Error bounds on the π population of N6 in fumaronitrile

Fumaronitrile, C₄H₂N₂, is the planar all-trans zigzag CH(CN)–CH(CN), numbered 1 to 2 in that order, with C3–N4 on C1 and C5–N6 on C2. Its chain bonds lie in the yz plane at ±30° to +y, with the even atoms towards +z, and all its angles are 120° (180° at a triple bond), with the zigzag continued by the CN on C1 and the CN on C2. Its bonds, and their symmetric copies, are C1–C2 = 1.35, C1–C3 = 1.43, C3–N4 = 1.16 and C–H = 1.09 Å. Ĥ is the Coulomb Hamiltonian of 6 π electrons (34 more are frozen) in 6 orbitals: π₁² π₂² π₃² of Hartree–Fock (RHF) in cc-pVDZ, and the 3 virtual π combinations closest to the STO-3G space. Its rounded integrals define a finite-basis problem, not the continuum one. Energies are in mEh, with totals counted from E(RHF) = −261.513 Eh. The Fock levels are π₁ −565 (20% each on C1 and C2), π₂ −516 (25% each on C3 and C5), π₃ −410 (27% each on C1 and C2), π₄ 104 (30% each on C1 and C2), π₅ 324 (27% each on C3 and C5) and π₆ 399 (20% each on C3 and C5). Percentages are uncertified weights of orbitals on atoms and, below, of vectors in excitations i → a of the RHF determinant (only the largest are listed).

ψ is the lowest of 92 ¹Ag states (in C₂h), and A is the π population of N6, the number of electrons in its atomic orbital, averaged over its C₂h images. Operators are projected on these states. Atomic orbitals are the valence STO-3G functions, projected on the active orbitals and Löwdin-orthogonalized. Enclose ⟨A⟩ in ψ from the means E, a and standard deviations σ, Δ of Ĥ, A in trial states φ: the normalized Møller–Plesset wavefunctions through a given order. A sharp floor under the second level may be used. Bounds are rounded outwards. Widths are taken from the printed bounds; other table entries, intermediate steps and diagnostics use unrounded values.

As an exception, ratios quoted in the text come from the printed numbers. Bounds on sin θ and the margin after ± are rounded up, and the worst-case cos θ down.

The one-electron matrix of A has the rounded eigenvalues 0 (×4), 0.5 (×2). Filling the unrounded ones from either end with 3 pairs gives A₋ = 0 ≤ A ≤ A₊ = 2. Shell by shell, RHF gives 2×0.1098 (π₁) + 2×0.2402 (π₂) + 2×0.1828 (π₃) ≈ 1.066. The determinant's Δ² = 2×0.195² (π₃ → π₅) + 2×0.183² (π₂ → π₄) + 2×0.170² (π₂ → π₆) + 2×0.151² (π₁ → π₅) ≈ 0.496², and its σ² = 260² is 14% π₁ π₃ → π₄ π₆, 11% π₁ π₂ → π₅ π₆ and 8.9% π₂ π₃ → π₄ π₅. The second ¹Ag level (34% π₂ → π₄), rounded down, is β = 271. A verified Cholesky factorization of Ĥ − β plus a rank-one term proves that only ψ lies below it (this step needs the whole matrix, and is not timed below).

Write ψ = φ cos θ + χ sin θ, with χ ⊥ φ. Any admixture of levels above β adds to the spread of φ's energy, so (Temple, Eckart) tan θ ≤ σ/(β − E), which for order 1 is 118.1/(271 + 63.7): at worst, sin θ = 0.333 and cos θ = 0.9429. If B ⪰ 0 has mean b in φ, Cauchy–Schwarz gives ⟨B⟩ ≥ ⟨ψ|B|φ⟩²/b ≥ (b cos θ − Δ sin θ)²/b for a positive bracket (Weinhold). Here a = 1.065 and Δ = 0.4434. For B = A the bracket is 1.065×0.9429 − 0.4434×0.333 = 0.857, so ⟨A⟩ ≥ 0.857²/1.065 ≈ 0.68. For B = 2 − A the bracket is 0.935×0.9429 − 0.4434×0.333 = 0.734, so ⟨A⟩ ≤ 2 − 0.734²/0.935 ≈ 1.43. Without Δ, the bound a ± (A₊ − A₋) sin θ = 1.065 ± 0.666 is 1.8 times as wide.

The same steps for each trial state, with the milliseconds taken to find it, give:
φ | dimension | ms | E | σ | a | Δ | sin θ ≤ | lower | upper
RHF | 1 | <0.1 | 0.0 | 260 | 1.066 | 0.496 | 0.692 | 0.17 | 1.89
order 1 | 30 | 0.1 | −63.7 | 118 | 1.065 | 0.443 | 0.333 | 0.68 | 1.43
order 2 | 87 | 0.2 | −76.7 | 61.5 | 1.060 | 0.420 | 0.175 | 0.88 | 1.23
order 3 | 92 | 0.2 | −79.9 | 33.6 | 1.058 | 0.410 | 0.0954 | 0.97 | 1.15
order 4 | 92 | 0.3 | −80.8 | 18.2 | 1.056 | 0.405 | 0.0516 | 1.012 | 1.101
order 6 | 92 | 0.4 | −81.1 | 4.91 | 1.055 | 0.402 | 0.0140 | 1.043 | 1.067
order 8 | 92 | 0.4 | −81.1 | 1.25 | 1.0549 | 0.402 | 0.00355 | 1.0520 | 1.0578

The RHF value, 1.06575, is first excluded by order 8, and that proves that correlation in this space lowers ⟨A⟩ by 0.0079 to 0.0138. The width at order 8 is 53% of 0.0110, the distance from RHF's 1.0658 to the uncertified true 1.0548.

Diagonalization (uncertified) gives E₀ = −81.07 and ⟨A⟩ = 1.05481, and locates the slack. For some of the trial states, the table compares the bound on sin θ that an exact E₀ would allow with the true value, and then shows what the error χ is made of and how much it changes ⟨A⟩:
φ | E − E₀ | Eckart's √((E − E₀)/(β − E₀)) | true sin θ | χ | unsigned cosine of χ and (A − a)φ | linear term, sin 2θ ⟨χ, Aφ⟩ | ⟨A⟩ − a
order 1 | 17 | 0.23 | 0.15 | 84% doubles | 0.072 | −0.0097 | −0.0099
order 2 | 4.3 | 0.12 | 0.076 | 70% doubles | 0.085 | −0.0054 | −0.0055
order 3 | 1.1 | 0.057 | 0.038 | 59% doubles | 0.092 | −0.0029 | −0.0029
order 4 | 0.30 | 0.030 | 0.019 | 51% doubles | 0.097 | −0.0015 | −0.0015
order 6 | 0.021 | 0.0077 | 0.0053 | 49% doubles | 0.097 | −0.00041 | −0.00041

At order 2, the bound on sin θ is 2.3 times the truth: it allows for an error only 352 above E₀, while the root-mean-square excitation is 815. For order 2, (A − a)φ is 94% singles and χ mainly doubles, and taking the two as parallel overstates the linear term 12-fold.

With order 8's sin θ ≤ 0.00355, the same quantity at some other places (* averaged over equivalent places) is bounded too:
place | range | RHF | a | Δ | lower | upper
C1* | [0, 2] | 0.9771 | 0.9810 | 0.179 | 0.9797 | 0.9824
C3* | [0, 2] | 0.9571 | 0.9641 | 0.418 | 0.9610 | 0.9671

This proves the order C3 < C1 < N6.

Varying C1–C2, with new orbitals, order 8 gives:
C1–C2 | β − E | σ | sin θ ≤ | range | a | Δ | lower | upper
1.20 Å | 404 | 0.941 | 0.00233 | [0, 2] | 1.0553 | 0.402 | 1.0534 | 1.0573
1.35 Å | 352 | 1.25 | 0.00355 | [0, 2] | 1.0549 | 0.402 | 1.0520 | 1.0578
1.50 Å | 311 | 1.59 | 0.00511 | [0, 2] | 1.0539 | 0.401 | 1.0497 | 1.0580
1.60 Å | 289 | 1.82 | 0.00630 | [0, 2] | 1.053 | 0.400 | 1.048 | 1.059